Local energies for the spin-1/2 XXZ model on a graph of six sites and six bonds

The bonds ⟨ij⟩ are 1–2, 2–3, 3–4, 3–5, 3–6, 5–6. H = Σ J [Δ SᵢᶻSⱼᶻ − SᵢˣSⱼˣ − SᵢʸSⱼʸ], in the sector whose total Sᶻ is N below its maximum. Enclose the lowest eigenvalue E₀ for
  (a) N = 3; J = 4; Δ = −2
  (b) N = 3; J = 4; Δ = 4
  (c) N = 3; J = 4; Δ = 1

Bounds are rounded outwards (lower ones down, upper ones up). Percentages come from the rounded numbers as printed.

(a) No off-diagonal element is positive, so by Perron–Frobenius some ground state is nonnegative and has every symmetry. Up to the site permutation (5 6), and flipping all spins, the amplitudes (with their weights) are ψ₁ on ↓↓↓↑↑↑ (2), ψ₂ on ↓↓↑↓↑↑ (2), ψ₃ on ↓↓↑↑↓↑ (4), ψ₄ on ↓↑↓↓↑↑ (2), ψ₅ on ↓↑↓↑↓↑ (4), ψ₆ on ↓↑↑↓↓↑ (4), ψ₇ on ↓↑↑↑↓↓ (2). The weight w counts the configurations that share an amplitude. H is symmetric for the squared norm Σ wψ², and ⟨H⟩ = Σ wψ(Hψ)/Σ wψ². On the amplitudes, H acts as
  (Hψ)₁ = −2ψ₂ − 4ψ₃
  (Hψ)₂ = −2ψ₁ − 4ψ₂ − 2ψ₄
  (Hψ)₃ = −2ψ₁ − 2ψ₃ − 2ψ₅
  (Hψ)₄ = −2ψ₂ + 4ψ₄ − 4ψ₆ − 2ψ₇
  (Hψ)₅ = −2ψ₃ + 6ψ₅ − 4ψ₆ − 2ψ₇
  (Hψ)₆ = −2ψ₄ − 4ψ₅ + 2ψ₆
  (Hψ)₇ = −2ψ₄ − 4ψ₅
The row sums are −6, −8, −6, −4, −2, −4, −6, so E₀ ≥ −8 (Gershgorin).

For any positive ψ, the lowest level is a weighted average of the entry-by-entry ratios Hψ/ψ, as the overlap of ψ with that nonnegative ground state shows. So the least ratio is a lower bound (Barta), while ⟨H⟩ is an upper bound. ψ = (3, 5, 2, 2, 1, 1, 2) gives Hψ = (−18, −30, −12, −10, −6, −6, −8), with ratios −6, −6, −6, −5, −6, −6, −4. The least gives E₀ ≥ −6, and ⟨H⟩ = (−108 − 300 − 96 − 40 − 24 − 24 − 32)/(18 + 50 + 16 + 8 + 4 + 4 + 8) = −52/9 ≤ −5.7777.

ψ = (49, 79, 32, 25, 13, 13, 18) gives Hψ = (−286, −464, −188, −146, −74, −76, −102), with ratios of about −5.84, −5.87, −5.875, −5.84, −5.69, −5.85, −5.67. The least gives E₀ ≥ −47/8 = −5.875, and ⟨H⟩ = (−28028 − 73312 − 24064 − 7300 − 3848 − 3952 − 3672)/(4802 + 12482 + 4096 + 1250 + 676 + 676 + 648) ≤ −5.8536.

Hence −5.875 ≤ E₀ ≤ −5.8536, a gap of 1.2% of the trial energy's depth below the best unsymmetrized configuration (at −4). Numerically (uncertified) E₀ ≈ −5.8542, so the lower bound has 97% of the slack.

(b) Now
  (Hψ)₁ = −2ψ₂ − 4ψ₃
  (Hψ)₂ = −2ψ₁ + 8ψ₂ − 2ψ₄
  (Hψ)₃ = −2ψ₁ − 2ψ₃ − 2ψ₅
  (Hψ)₄ = −2ψ₂ − 8ψ₄ − 4ψ₆ − 2ψ₇
  (Hψ)₅ = −2ψ₃ − 18ψ₅ − 4ψ₆ − 2ψ₇
  (Hψ)₆ = −2ψ₄ − 4ψ₅ − 10ψ₆
  (Hψ)₇ = −2ψ₄ − 4ψ₅
The row sums are −6, 4, −6, −16, −26, −16, −6, so E₀ ≥ −26.

ψ = (1, 1, 1, 1, 4, 2, 1) gives Hψ = (−6, 4, −12, −20, −84, −38, −18), with ratios −6, 4, −12, −20, −21, −19, −18. The least gives E₀ ≥ −21, and ⟨H⟩ = (−12 + 8 − 48 − 40 − 1344 − 304 − 36)/(2 + 2 + 4 + 2 + 64 + 16 + 2) = −444/23 ≤ −19.3043.

ψ = (1, 1, 2, 4, 16, 7, 4) gives Hψ = (−10, −2, −38, −70, −328, −142, −72), with ratios of about −10, −2, −19, −17.5, −20.5, −20.29, −18. The least gives E₀ ≥ −41/2 = −20.5, and ⟨H⟩ = (−20 − 4 − 304 − 560 − 20992 − 3976 − 576)/(2 + 2 + 16 + 32 + 1024 + 196 + 32) = −3304/163 ≤ −20.2699.

ψ = (2, 1, 8, 12, 69, 29, 15) gives Hψ = (−34, −20, −158, −244, −1404, −590, −300), with ratios of about −17, −20, −19.75, −20.33, −20.35, −20.34, −20. The least gives E₀ ≥ −468/23 ≥ −20.3479, and ⟨H⟩ = (−136 − 40 − 5056 − 5856 − 387504 − 68440 − 9000)/(8 + 2 + 256 + 288 + 19044 + 3364 + 450) ≤ −20.3328.

Hence −20.3479 ≤ E₀ ≤ −20.3328, a gap of 0.35% of the trial energy's depth below the best unsymmetrized configuration (at −16). Numerically E₀ ≈ −20.3334, so the lower bound has 96% of the slack.

(c) Now
  (Hψ)₁ = −2ψ₂ − 4ψ₃
  (Hψ)₂ = −2ψ₁ + 2ψ₂ − 2ψ₄
  (Hψ)₃ = −2ψ₁ − 2ψ₃ − 2ψ₅
  (Hψ)₄ = −2ψ₂ − 2ψ₄ − 4ψ₆ − 2ψ₇
  (Hψ)₅ = −2ψ₃ − 6ψ₅ − 4ψ₆ − 2ψ₇
  (Hψ)₆ = −2ψ₄ − 4ψ₅ − 4ψ₆
  (Hψ)₇ = −2ψ₄ − 4ψ₅
The row sums are −6, −2, −6, −10, −14, −10, −6, so E₀ ≥ −14.

ψ = (1, 1, 2, 2, 4, 3, 2) gives Hψ = (−10, −4, −14, −22, −44, −32, −20), with ratios of about −10, −4, −7, −11, −11, −10.67, −10. The least gives E₀ ≥ −11, and ⟨H⟩ = (−20 − 8 − 112 − 88 − 704 − 384 − 80)/(2 + 2 + 16 + 8 + 64 + 36 + 8) = −349/34 ≤ −10.2647.

ψ = (2, 2, 4, 6, 12, 9, 6) gives Hψ = (−20, −12, −36, −64, −128, −96, −60), with ratios of about −10, −6, −9, −10.67, −10.67, −10.67, −10. The least gives E₀ ≥ −32/3 ≥ −10.6667, and ⟨H⟩ = (−80 − 48 − 576 − 768 − 6144 − 3456 − 720)/(8 + 8 + 64 + 72 + 576 + 324 + 72) = −2948/281 ≤ −10.4911.

ψ = (9, 7, 18, 33, 67, 51, 32) gives Hψ = (−86, −70, −188, −348, −706, −538, −334), with ratios of about −9.56, −10, −10.44, −10.55, −10.54, −10.55, −10.44. The least gives E₀ ≥ −538/51 ≥ −10.5491, and ⟨H⟩ = (−1548 − 980 − 13536 − 22968 − 189208 − 109752 − 21376)/(162 + 98 + 1296 + 2178 + 17956 + 10404 + 2048) ≤ −10.5256.

Hence −10.5491 ≤ E₀ ≤ −10.5256, a gap of 0.36% of the trial energy's depth below the best unsymmetrized configuration (at −4). Numerically E₀ ≈ −10.5265, so the lower bound has 96% of the slack.